3 particles with the Coulomb repulsion 1/r in a periodic 2D cell

3 identical classical particles lie in a periodic cell of area 3, which is a 1 : √3 rectangle. They and their images interact by v(r) = 1/r, in a uniform neutralizing background. Enclose e₀, the least value of the energy per particle e.

Bounds, including those on the frustration, are rounded outwards (lower ones down, upper ones up). Gaps come from the printed bounds.

The edges are 1.316, 2.28, and the wave exp(2πik·x) with indices (n₁ n₂) has k² = q/5.196, where q = 3n₁² + n₂². Take Ewald's split v = s + w with s = erfc(√π r)/r, and let a hat denote the Fourier transform. Then e = b + ½ Σ s(r) + ½ Σ m ŵ(k). The first sum is over a particle's partners and images, averaged over particles, and the second over k ≠ 0, with m = |Σ exp(2πik·x)|²/9. The constant is b = [−ŝ(0) − w(0)]/2 = −2. Both sums are nonnegative, and a particle's own images give 0.000738, so e₀ ≥ −1.9993.

A Bravais lattice fits if its reciprocal basis has integer indices with determinant ±3. The best found are:
basis | q | first three r (partners) | ½ Σ s | ½ Σ m ŵ | e, at most
(1 1) (1 −2) | 4, 7 | 0.877 (2), 1.161 (2), 1.316 (2) | 0.0357 | 0.0357 | −1.9286
(1 0) (0 3) | 3, 9 | 0.76 (2), 1.316 (2), 1.52 (6) | 0.075804 | 0.075804 | −1.8483
(0 1) (3 0) | 1, 27 | 0.439 (2), 0.877 (2), 1.316 (2) | 0.651 | 0.651 | −0.69
None of 303 numerical descents beats the first.

Following Delsarte and Yudin, move a function g(x) = Σ g_k cos(2πk·x)/3 from the first sum to the second. Both stay nonnegative if g lies below s summed over images and g_k ≥ −ŵ(k), and the bound rises by [g₀ − g(0)]/2. Linear programs find g, and Taylor bounds on boxes prove the inequality. Gaps are relative to the 0.0714 between b and the upper bound. Unused waves have g_k = 0, so their ½ Σ m ŵ is dropped, which is listed for the best trial on the same scale. The relaxed (dual) optimum can give an unused wave an impossible m ≤ −0.002, and the first with k² < 5.5 is named.
q up to | waves | lower bound | gap | dropped | violated | seconds
1 | 2 | −1.9759 | 66% | 50% | m(1 0) = −0.32 | 0.1
3 | 4 | −1.9714 | 60% | 50% | m(1 3) = −0.24 | 0.2
4 | 10 | −1.9467 | 25% | 5.5% | m(1 3) = −0.26 | 0.09
9 | 16 | −1.9407 | 17% | under 0.1% | m(1 3) = −0.26 | 0.05
16 | 32 | −1.9376 | 13% | under 0.1% | m(0 5) = −0.016 | 0.1
25 | 42 | −1.9376 | 13% | under 0.1% | m(3 0) = −0.075 | 0.1
So −1.9376 ≤ e₀ ≤ −1.9286.

Some waves of the best certificate, with m averaged over those related by symmetry (uncertified; 0 means zero within the solvers' tolerance):
indices | number | q | k | ŵ | ŵ + g_k | m, relaxed | m, trial
(0 1) | 2 | 1 | 0.439 | 0.619 | 0.608 | 0 | 0
(1 0) | 2 | 3 | 0.760 | 0.0748 | 0.0328 | 0 | 0
(0 2) | 2 | 4 | 0.877 | 0.0318 | 0 | 0.092 | 0
(1 1) | 4 | 4 | 0.877 | 0.0318 | 0 | 0.38 | 0.50
(1 2) | 4 | 7 | 1.161 | 0.00312 | 0 | 0.73 | 0.50
(0 3) | 2 | 9 | 1.316 | 0.000738 | 0 | 0.68 | 1
(1 3) | 4 | 12 | 1.520 | 9.17×10⁻⁵ | 0.00863 | 0 | 0
(2 0) | 2 | 12 | 1.520 | 9.17×10⁻⁵ | 0 | 0.95 | 0
(2 1) | 4 | 13 | 1.582 | 4.64×10⁻⁵ | 0 | 0.044 | 0.50
Over all waves, and from unrounded values, the trial's ½ Σ (ŵ + g_k) m is under 1% of the gap, and its pairs' s − g is the rest.

The infinite triangular crystal has e = −1.9605. This cell provably frustrates it, by between 0.022 and 0.032 per particle.